Grand potential of free fermions on a three-dimensional net with coordination 3, 4 and 7 at T = 1/2

The infinite net has sites A, B and C in each cell (r₁,r₂,r₃). The bonds are A–A(0,1,0), A–A(0,0,1), A–B(−1,0,0), A–C, A–C(0,−1,−1), B–B(0,0,1), B–C and their translates, where a bare letter means cell 0. Spinless fermions hop with the one-particle matrix h, whose elements are −1 on every bond, with site energies 1 measured from the chemical potential. With Boltzmann's constant 1, bound W = 1/2 − T ln 2 − Ω, where Ω is the grand potential per site.

Bounds are rounded outwards (lower ones down, upper ones up), and the gaps between them come from the printed numbers.

Over h's eigenvalues ε, Ω = ⟨ε⟩/2 − T⟨ln 2cosh(ε/2T)⟩. So W is the mean of g(x) = (1/2) ln cosh(√x) over the spectrum of x = h². As a sum of T ln(1 + x/ν²) over Matsubara frequencies ν, g has derivatives of alternating sign. The absolute entries of h map the site weights (2, 1, 1) to (13, 6, 6), at most 13/2 times as much, so x ≤ 169/4.

Summing the squares in a row of hᵏ gives the diagonal of h²ᵏ.
At A, h²: 8×1² = 8; h⁴: 8² + 2×3² + 13×2² + 13×1² = 147; h⁶: 22² + 2×21² + 2×20² + 15² + 2×14² + 2×9² + 6×6² + 4×5² + 2×4² + 29×3² + 4×2² + 18×1² = 3588.
At B, h²: 5×1² = 5; h⁴: 5² + 6×2² + 10×1² = 59; h⁶: 15² + 13² + 2×11² + 9² + 2×6² + 2×4² + 18×3² + 4×2² + 18×1² = 1017; h⁸: 59² + 52² + 2×47² + 2×36² + 2×31² + 28² + 4×23² + 4×19² + 2×16² + 8×12² + 2×9² + 4×8² + 10×6² + 2×5² + 36×4² + 8×3² + 2×2² + 22×1² = 22631.
At C, h²: 4×1² = 4; h⁴: 4² + 5×2² + 11×1² = 47; h⁶: 2×14² + 10² + 9² + 2×6² + 2×4² + 21×3² + 4×2² + 20×1² = 902.

For k = 0, 1, …, the moments mₖ = ⟨xᵏ⟩ begin 1, 17/3, 253/3, 5507/3, 145853/3, 4297547/3, 134756959/3, 4395470677/3. The means of (169/4 − x)xᵏ begin 439/12, 1861/12, 20729/12, 115757/4, 2486323/4, 187257607/12.

A Gauss, Radau or Lobatto rule replaces the spectrum by a few weighted nodes with the same moments up to order K, fixing none, one or both ends of x's range as nodes. The others are the roots of a polynomial that is orthogonal under the weight which vanishes at those ends. The rule integrates a Hermite interpolant of g, whose remainder has one sign, so rules with a node at 0 give lower bounds and the others upper bounds.
K = 1: Lobatto gives (439/507) g(0) + (68/507) g(169/4), so W ≥ 0.389.
   Gauss gives g(17/3), so W ≤ 0.848.
K = 2: Radau gives (470/759) g(0) + (289/759) g(253/17), so W ≥ 0.602.
   Radau gives 0.9624453 g(1861/439) + 0.0375547 g(169/4) ≈ 0.66502 + 0.10904, so W ≤ 0.775.
K = 3: Lobatto gives 0.53634 g(0) + 0.44752 g(11.14) + 0.016139 g(169/4) ≈ 0 + 0.5920 + 0.0469, so W ≥ 0.638.
   Gauss, from the roots of x² − 26x + 63, gives 0.8561 g(13 − √106) + 0.14386 g(13 + √106) ≈ 0.4229 + 0.2973, so W ≤ 0.721.
K = 4: Radau, from the roots of 2961x² − 108623x + 657376, gives 0.4435 g(0) + 0.4905 g(7.645) + 0.06601 g(29.04) ≈ 0 + 0.509 + 0.155, so W ≥ 0.664.
   Radau, from the roots of 563671x² − 11387530x + 21657989, gives 0.7909 g(2.126) + 0.20053 g(18.08) + 0.0085325 g(169/4) ≈ 0.323 + 0.357 + 0.025, so W ≤ 0.705.
K = 5: Lobatto, from the roots of x² − 30.8549x + 157.077, gives 0.4051 g(0) + 0.4971 g(6.431) + 0.09319 g(24.42) + 0.004584 g(169/4) ≈ 0 + 0.4596 + 0.1980 + 0.0133, so W ≥ 0.670.
   Gauss, from the roots of 87467x³ − 4005857x² + 40145048x − 50221588, gives 0.6852 g(1.456) + 0.2746 g(12.32) + 0.04020 g(32.03) ≈ 0.205 + 0.387 + 0.100, so W ≤ 0.692.

Gaps are relative to the last row's midpoint, W ≈ 0.682, and some odd K are skipped.
K | W ≥ | W ≤ | gap/W
6 | 0.676 | 0.689 | 1.9%
7 | 0.6787 | 0.6848 | 0.89%
8 | 0.6801 | 0.6836 | 0.51%
10 | 0.6811 | 0.6823 | 0.18%
12 | 0.68152 | 0.68187 | 0.051%
14 | 0.68163 | 0.68175 | 0.018%
These rules and 14 exact moments took 0.4 s. The high-temperature series begins 17/12 − 253/72 + 5507/270 − 2479501/15120 ≈ −145.7, with growing terms. Over a range of T, K = 8 gives:
T | W ≥ | W ≤
2 | 0.312810 | 0.312811
1 | 0.502602 | 0.502669
1/2 | 0.6801 | 0.6836
1/4 | 0.796 | 0.818
1/8 | 0.856 | 0.900

Now reverse the hopping's sign on the bonds A–C and B–B(0,0,1) and their translates.
At A, h²: 8×1² = 8; h⁴: 8² + 9×2² + 15×1² = 115; h⁶: 22² + 2×16² + 2×15² + 11² + 2×10² + 2×6² + 19×3² + 34×1² = 2044.
At B, h²: 5×1² = 5; h⁴: 5² + 4×2² + 10×1² = 51; h⁶: 13² + 11² + 3×9² + 10×3² + 26×1² = 649.
At C, h²: 4×1² = 4; h⁴: 4² + 3×2² + 11×1² = 39; h⁶: 3×10² + 9² + 11×3² + 30×1² = 510.
The moments become 1, 17/3, 205/3, 3203/3, 57245/3, 1118147/3, …, first differing at m₂. With the same K for both models, it takes K = 5 to prove that this lowers Ω, by W ≥ 0.702 against the old bound, W ≤ 0.692.